Closed walks for free fermions on a graph of eight sites and ten bonds

Each site has one fermion mode, and the number of particles is free. Enclose the lowest eigenvalue E₀ of
  (a) H = (−c₁†c₂ − c₁†c₃ − c₂†c₄ − c₂†c₅ − c₃†c₄ − c₃†c₆ − c₅†c₇ − c₅†c₈ − c₆†c₇ − c₆†c₈ + h.c.) + c₁†c₁ + c₂†c₂ + c₃†c₃ + c₄†c₄ + c₅†c₅ + c₆†c₆ + c₇†c₇ + c₈†c₈
  (b) H = (−c₁†c₂ − c₁†c₃ − c₂†c₄ − c₂†c₅ − c₃†c₄ − c₃†c₆ − c₅†c₇ − c₅†c₈ − c₆†c₇ − c₆†c₈ + h.c.) + c₁†c₁ − c₂†c₂ − c₃†c₃ + c₄†c₄ − c₅†c₅ − c₆†c₆ + c₇†c₇ + c₈†c₈
  (c) H = (−c₁†c₂ − c₁†c₃ − c₂†c₄ − 3c₂†c₅ − c₃†c₄ − 3c₃†c₆ − c₅†c₇ − c₅†c₈ − c₆†c₇ − c₆†c₈ + h.c.)

Bounds, including intermediate ones, are rounded outwards (lower ones down, upper ones up). Percentages come from the rounded numbers as printed.

(a) Let T be the one-particle matrix. Filling its negative levels gives E₀ = (tr T − S)/2, with S = tr |T|. S is bounded through the traces of powers of T, which are sums over closed walks. Here tr T = 8. Applied to each site's unit vector, T, T² and T³ give
  site 1 (and 4, 7, 8, in another order): (1, −1, −1, 0, 0, 0, 0, 0), (3, −2, −2, 2, 1, 1, 0, 0), (7, −8, −8, 6, 3, 3, −2, −2)
  site 2 (and 3, 5, 6): (−1, 1, 0, −1, −1, 0, 0, 0), (−2, 4, 2, −2, −2, 0, 1, 1), (−8, 10, 6, −8, −8, −4, 3, 3)
Their squared norms add up to tr T² = 4·3 + 4·4 = 28, tr T⁴ = 4·23 + 4·34 = 228 and tr T⁶ = 4·239 + 4·362 = 2404. By Hölder's inequality, √((tr T²)³/tr T⁴) ≤ S ≤ √(n tr T²) for n sites. That is √(28³/228) ≤ S ≤ √(8·28), or 9.8122 ≤ S ≤ 14.9667.

By the rows' sums of absolute values, every level has a size x between 0 and 4. Sum over the levels a polynomial that is nonnegative there, and whose only odd power is x:
  (2x − 3)²(4 − x)(x + 7) = −4x⁴ + 139x² − 363x + 252, so S ≤ (−4·228 + 139·28 + 252·8)/363 = 4996/363 ≤ 13.7631
  (2x² − 9x + 8)²(4x² + 36x + 97) = 16x⁶ − 456x⁴ + 6033x² − 11664x + 6208, so S ≤ (16·2404 − 456·228 + 6033·28 + 6208·8)/11664 ≤ 13.1245
  x(2x − 5)²(4 − x)(36x² + 324x + 845) = −144x⁶ + 4504x⁴ − 56325x² + 84500x, so S ≥ (144·2404 − 4504·228 + 56325·28)/84500 ≥ 10.6078
Finally, E₀ = (8 − S)/2.

Hence −2.5623 ≤ E₀ ≤ −1.3039, a gap of 24% of the upper bound's depth below the spectrum's mean (at 4). Numerically (uncertified) E₀ ≈ −2.1231, so the upper bound has 65% of the slack.

(b) Here tr T = 0. Applied to each site's unit vector, T, T² and T³ give
  site 1 (and 4, 7, 8): (1, −1, −1, 0, 0, 0, 0, 0), (3, 0, 0, 2, 1, 1, 0, 0), (3, −6, −6, 2, −1, −1, −2, −2)
  site 2 (and 3, 5, 6): (−1, −1, 0, −1, −1, 0, 0, 0), (0, 4, 2, 0, 2, 0, 1, 1), (−6, −6, −2, −6, −8, −4, −1, −1)
So tr T² = 4·3 + 4·4 = 28, tr T⁴ = 4·15 + 4·26 = 164 and tr T⁶ = 4·95 + 4·194 = 1156. By Hölder's inequality, √(28³/164) ≤ S ≤ √(8·28), or 11.5695 ≤ S ≤ 14.9667.

Now x ≤ 4:
  (2x − 3)²(4 − x)(x + 7) = −4x⁴ + 139x² − 363x + 252, so S ≤ (−4·164 + 139·28 + 252·8)/363 = 5252/363 ≤ 14.4684
  (x² − 4x + 3)²(x² + 8x + 19) = x⁶ − 23x⁴ + 235x² − 384x + 171, so S ≤ (1156 − 23·164 + 235·28 + 171·8)/384 = 1333/96 ≤ 13.8855
  x(2x − 5)²(4 − x)(36x² + 324x + 845) = −144x⁶ + 4504x⁴ − 56325x² + 84500x, so S ≥ (144·1156 − 4504·164 + 56325·28)/84500 ≥ 11.8924
Finally, E₀ = −S/2.

Hence −6.9428 ≤ E₀ ≤ −5.9462, a gap of 17% of the upper bound's depth below the spectrum's mean (at 0). Numerically E₀ ≈ −6.5616, so the upper bound has 62% of the slack.

(c) Here tr T = 0. Applied to each site's unit vector, T, T² and T³ give
  site 1 (and 4, 7, 8): (0, −1, −1, 0, 0, 0, 0, 0), (2, 0, 0, 2, 3, 3, 0, 0), (0, −13, −13, 0, 0, 0, −6, −6)
  site 2 (and 3, 5, 6): (−1, 0, 0, −1, −3, 0, 0, 0), (0, 11, 2, 0, 0, 0, 3, 3), (−13, 0, 0, −13, −39, −12, 0, 0)
So tr T² = 4·2 + 4·11 = 52, tr T⁴ = 4·26 + 4·143 = 676 and tr T⁶ = 4·410 + 4·2003 = 9652. By Hölder's inequality, √(52³/676) ≤ S ≤ √(8·52), or 14.4222 ≤ S ≤ 20.3961.

Now x ≤ 5:
  (x − 2)²(5 − x)(x + 9) = −x⁴ + 57x² − 196x + 180, so S ≤ (−676 + 57·52 + 180·8)/196 = 932/49 ≤ 19.0205
  (x² − 5x + 4)²(x² + 10x + 29) = x⁶ − 38x⁴ + 573x² − 1000x + 464, so S ≤ (9652 − 38·676 + 573·52 + 464·8)/1000 = 17.472
Finally, E₀ = −S/2.

Hence −8.736 ≤ E₀ ≤ −7.2111, a gap of 21% of the upper bound's depth below the spectrum's mean (at 0). Numerically E₀ ≈ −8.0000, so the upper bound has 52% of the slack.